Building the Kantorovich potential of five electrons on 10 sites of a triangular lattice

A finite lattice model has five electrons, at most one per site. Along two unit vectors at 60°, the sites are A (2,0), B (1,1), C (2,1), D (3,1), E (2,2), F (3,2), G (1,3), H (2,3), J (1,4), K (0,5):

   A
  B C D
     E F
    G H
     J
    K

The Coulomb pair energy 100/r is rounded to w = 100, 58, 50, 38, 33, 29, 28, 23 at squared distances r² = 1, 3, 4, 7, 9, 12, 13, 19. The mean occupations are ρ = A 0.15, B 0.3, C 0.6, D 0.5, E 0.95, F 0.55, G 0.85, H 0.7, J 0.35, K 0.05. A plan is a mixture of configurations (lists of occupied sites) with these means, and V is the least mean repulsion of any plan. No quantum state with these occupations has less.

The pair energies are
    B   C   D   E   F   G   H   J   K
A 100 100  58  50  38  38  33  28  23
B     100  50  58  38  50  38  33  28
C         100 100  58  58  50  38  29
D             100 100  50  58  38  28
E                 100 100 100  58  38
F                      58 100  50  33
G                         100 100  58
H                             100  50
J                                 100

Given any potential u on the sites, call a configuration's repulsion minus its sum of u its net energy. If c is the lowest of the 252 net energies, averaging gives V ≥ c + Σ u_i ρ_i. Start from the Hartree potential Σ_{j≠i} w_ij ρ_j, rounded: u = A 254, B 258, C 321, D 332, E 367, F 335, G 315, H 348, J 299, K 217. The lowest is ADEHK, with c = 538 − 254 − 332 − 367 − 348 − 217 = −980, so V ≥ −980 + 1633.85 = 653.85.

If every lowest configuration has at most k electrons in a set S, but ρ(S) > k, raising u on S by δ gains δ(ρ(S) − k), until a fuller configuration ties. Each step scans many sets for an S with a large gain. It lists the configurations that are lowest, then one that ties with them soonest and its present net energy.
1. S = CDEFGH has ρ = 4.15 but gets 3 from ADEHK. CDFGJ has 4 there, at 650 − 321 − 332 − 335 − 315 − 299 = −952, so δ = 28. Now u = (254, 258, 349, 360, 395, 363, 343, 376, 299, 217), c = −1064, V ≥ 686.05.
2. S = EG has ρ = 1.8 but gets 1 from ADEHK, CDFGJ, CDGHK. ADEGH has 2 there, at 687 − 254 − 360 − 395 − 343 − 376 = −1041, so δ = 23. Now u = (254, 258, 349, 360, 418, 363, 366, 376, 299, 217), c = −1087, V ≥ 704.45.
3. S = BCEGHJ has ρ = 3.75 but gets at most 3 from ADEGH, ADEHK, CDFGJ, CDGHK. BDEHJ has 4 there, at 633 − 258 − 360 − 418 − 376 − 299 = −1078, so δ = 9. Now u = (254, 267, 358, 360, 427, 363, 375, 385, 308, 217), c = −1114, V ≥ 711.2.
4. S = CEH has ρ = 2.25 but gets at most 2 from ADEGH, BDEHJ, CDFGJ, CDGHK. CDEHJ has 3 there, at 742 − 358 − 360 − 427 − 385 − 308 = −1096, so δ = 18. Now u = (254, 267, 376, 360, 445, 363, 375, 403, 308, 217), c = −1150, V ≥ 715.7.
5. S = BCEFGH has ρ = 3.95 but gets 3 from ADEGH, BDEHJ, CDEHJ, CDGHK. CEFGJ has 4 there, at 720 − 376 − 445 − 363 − 375 − 308 = −1147, so δ = 3. Now u = (254, 270, 379, 360, 448, 366, 378, 406, 308, 217), c = −1159, V ≥ 718.55.
6. S = ABCDEF has ρ = 3.05 but gets at most 3 from ADEGH, BDEHJ, CDEHJ, CDGHK, CEFGJ. BCEFJ has 4 there, at 633 − 270 − 379 − 448 − 366 − 308 = −1138, so δ = 21. Now u = (275, 291, 400, 381, 469, 387, 378, 406, 308, 217), c = −1222, V ≥ 719.6.
7. S = ABCEFGH has ρ = 4.1 but gets at most 4 from ADEGH, BCEFJ, BDEHJ, CDEHJ, CEFGJ. CEFGH has 5 there, at 824 − 400 − 469 − 387 − 378 − 406 = −1216, so δ = 6. Now u = (281, 297, 406, 381, 475, 393, 384, 412, 308, 217), c = −1246, V ≥ 720.2.
8. S = BCDGHJK has ρ = 3.35 but gets 3 from ADEGH, BCEFJ, CEFGH, CEFGJ. BDEGH has 4 there, at 704 − 297 − 381 − 475 − 384 − 412 = −1245, so δ = 1. Now u = (281, 298, 407, 382, 475, 393, 385, 413, 309, 218), c = −1249, V ≥ 720.55.
9. S = HJ has ρ = 1.05 but gets 1 from ADEGH, BCEFJ, BDEGH, CEFGH, CEFGJ. BDEHJ has 2 there, at 633 − 298 − 382 − 475 − 413 − 309 = −1244, so δ = 5. Now u = (281, 298, 407, 382, 475, 393, 385, 418, 314, 218), c = −1254, V ≥ 720.8.
10. S = DFK has ρ = 1.1 but gets 1 from ADEGH, BCEFJ, BDEGH, BDEHJ, CDEHJ, CEFGH, CEFGJ. CDFGH has 2 there, at 732 − 407 − 382 − 393 − 385 − 418 = −1253, so δ = 1. Now u = (281, 298, 407, 383, 475, 394, 385, 418, 314, 219), c = −1255, V ≥ 720.9.

The lowest configurations can now be mixed into ρ, and such a plan attains the bound:
probability | configuration | repulsion | sum of u
0.25 | BDEGH | 50 + 58 + 50 + 38 + 100 + 50 + 58 + 100 + 100 + 100 = 704 | 1959
0.25 | CEFGJ | 100 + 58 + 58 + 38 + 100 + 100 + 58 + 58 + 50 + 100 = 720 | 1975
0.15 | ADEGH | 58 + 50 + 38 + 33 + 100 + 50 + 58 + 100 + 100 + 100 = 687 | 1942
0.15 | CEFGH | 100 + 58 + 58 + 50 + 100 + 100 + 100 + 58 + 100 + 100 = 824 | 2079
0.05 | BCEFJ | 100 + 58 + 38 + 33 + 100 + 58 + 38 + 100 + 58 + 50 = 633 | 1888
0.05 | CDEHJ | 100 + 100 + 50 + 38 + 100 + 58 + 38 + 100 + 58 + 100 = 742 | 1997
0.05 | CDFGH | 100 + 58 + 58 + 50 + 100 + 50 + 58 + 58 + 100 + 100 = 732 | 1987
0.05 | CEFHK | 100 + 58 + 50 + 29 + 100 + 100 + 38 + 100 + 33 + 50 = 658 | 1913
Hence V = 0.25·704 + 0.25·720 + 0.15·687 + 0.15·824 + 0.05·633 + 0.05·742 + 0.05·732 + 0.05·658 = 720.9, which is 96 below the mean field, Σ_{i<j} w_ij ρ_i ρ_j = 816.9. Relative to that 96, the gap was 70% initially, 17% after step 2, 2.4% after step 5, 0.36% after step 8 and 0.10% after step 9.